The third light-hole miniband of a GaAs/AlGaAs superlattice with eight layers in 37 nm

At zero in-plane momentum, a light hole's envelope u(z) has H = −(d/dz) p (d/dz) + V, with p = (38.1/m) meV nm² for a relative mass m. These model layers repeat without end:

layer | material | d (nm) | V (meV) | m
1 | Al0.4Ga0.6As | 2 | 200 | 0.13
2 | GaAs | 6 | 0 | 0.09
3 | Al0.3Ga0.7As | 2.5 | 150 | 0.12
4 | GaAs | 8 | 0 | 0.09
5 | Al0.3Ga0.7As | 2.5 | 150 | 0.12
6 | GaAs | 8 | 0 | 0.09
7 | Al0.2Ga0.8As | 1 | 100 | 0.11
8 | GaAs | 7 | 0 | 0.09

Enclose miniband 3 for all Bloch vectors, in meV.

All bounds are rounded outwards (lower ones down, upper ones up). Widths, gaps and percentages come from the printed bounds.

A free (Neumann) cut lets u jump, so it can only lower the levels. A hard (Dirichlet) one forces u = 0, and can only raise them. Neither leaves any dependence on the Bloch vector. Cutting all eight interfaces leaves boxes with levels V + p(jπ/d)², from j = 0 if free and j = 1 if hard. Here p ≈ 293.08, 423.33, 317.5, 423.33, 317.5, 423.33, 346.36, 423.33 and pπ²/d² ≈ 723.1, 116.1, 501.4, 65.28, 501.4, 65.28, 3418, 85.27. Rounded outwards, the free levels start 0, 0, 0, 0 and the hard ones 66, 66, 86, 117.

Cutting through the middles of layers 1, 3, 5 and 7 leaves four wells.

between layers | lowest free levels ≥ | lowest hard levels ≤
1 and 3 | 33.1 | 57.8
3 and 5 | 22.9, 93.8 | 36.7, 148.1
5 and 7 | 15.3, 83.8 | 42.4, 170.5
7 and 1 | 18.5, 106.2 | 54.4, 219.6

Sorted, these put miniband 3 in [22.9, 54.4] and miniband 4 above 33.1, which doesn't separate them.

Each level is certified by a count. A layer's solution with end values u and w gives ⟨H − E⟩ = a(u² + w²) − 2buw, where q = √(|E − V|/p), a = pq cot qd and b = pq/sin qd (hyperbolic if E < V). Adding these forms gives an exact Schur complement, a cyclic matrix in which neighbouring interfaces couple by −b (the last by +b if u is antiperiodic). So the levels below E number Σ ⌊qd/π⌋, over layers with E > V, plus that matrix's negative pivots (Wittrick–Williams).

By Floquet theory the bottom of miniband 3 is the third periodic level. At E = 38.3, with p and q unrounded in the later columns:

layer | E − V | q | qd | a | b
1 | −161.7 | 0.7428 | 1.486 | 241.21 | 103.88
2 | 38.3 | 0.3008 | 1.805 | −30.34 | 130.90
3 | −111.7 | 0.5931 | 1.483 | 208.78 | 90.14
4 | 38.3 | 0.3008 | 2.406 | −140.78 | 189.82
5 | −111.7 | 0.5931 | 1.483 | 208.78 | 90.14
6 | 38.3 | 0.3008 | 2.406 | −140.78 | 189.82
7 | −61.7 | 0.4221 | 0.422 | 366.69 | 336.29
8 | 38.3 | 0.3008 | 2.106 | −75.41 | 147.99

From the interface before layer 1, the diagonal is 165.80, 210.87, 178.44, 68.00, 68.00, 68.00, 225.91, 291.28 and the corner entry −147.99. These rounded entries have pivots 166, 146, 60.9, −65.4, 619, 54.9, −431, 19.1, of the same signs as the exact ones, so the count is 0 + 2 = 2 and the bottom is above 38.3.

The top of miniband 3 is the third antiperiodic level. At E = 41.1:

layer | E − V | q | qd | a | b
1 | −158.9 | 0.7363 | 1.473 | 239.76 | 104.47
2 | 41.1 | 0.3116 | 1.870 | −40.62 | 138.02
3 | −108.9 | 0.5857 | 1.464 | 206.96 | 90.87
4 | 41.1 | 0.3116 | 2.493 | −173.91 | 218.28
5 | −108.9 | 0.5857 | 1.464 | 206.96 | 90.87
6 | 41.1 | 0.3116 | 2.493 | −173.91 | 218.28
7 | −58.9 | 0.4124 | 0.412 | 365.78 | 336.74
8 | 41.1 | 0.3116 | 2.181 | −92.25 | 160.96

From the interface before layer 1, the diagonal is 147.51, 199.14, 166.34, 33.05, 33.05, 33.05, 191.87, 273.53 and the corner entry 160.96. These rounded entries have pivots 148, 125, 14.1, −551, 119, −36.1, 1513, −7.1, of the same signs as the exact ones, so the count is 0 + 3 = 3 and the top is below 41.1.

Bisecting on the same count gives the levels for each choice of cut:

cut at | bottom ≥ | top ≤ | excess over the last row's width | time
every interface | 0 | 86 | 3062% | –
every barrier | 22.9 | 54.4 | 1058% | 0.7 s
middle of layer 1 only | 38.31 | 45.68 | 171% | 0.1 s on average
middle of layer 2 only | 37.92 | 42.71 | 76% | –
middle of layer 3 only | 35.88 | 41.18 | 95% | –
middle of layer 4 only | 28.8 | 46.7 | 558% | –
middle of layer 5 only | 37.50 | 41.30 | 40% | –
middle of layer 6 only | 32.9 | 45.7 | 371% | –
middle of layer 7 only | 28.4 | 41.2 | 371% | –
middle of layer 8 only | 33.6 | 44.5 | 301% | –
no cut | 38.37 | 41.09 | – | 0.1 s

The free cut in layer 7 loses about 10.0 at the bottom. Adding γu² just after it and subtracting γu² just before it changes nothing in the uncut crystal, but makes the bound 37.91 at γ = 690, 38.37 at γ = 1400 and 38.20 at γ = 2700 meV nm. These γ are chosen from the uncut crystal's edge state, as about half, once and twice its p(du/dz)/u ≈ 1372 there.

With no cut, the bottom is also at most 38.38 and the top at least 41.08, so the width lies in [2.70, 2.72]. Miniband 2 ends in [28.34, 28.35], so the gap below lies in [10.02, 10.04]. Miniband 4 starts in [46.98, 46.99], so the gap above lies in [5.89, 5.91].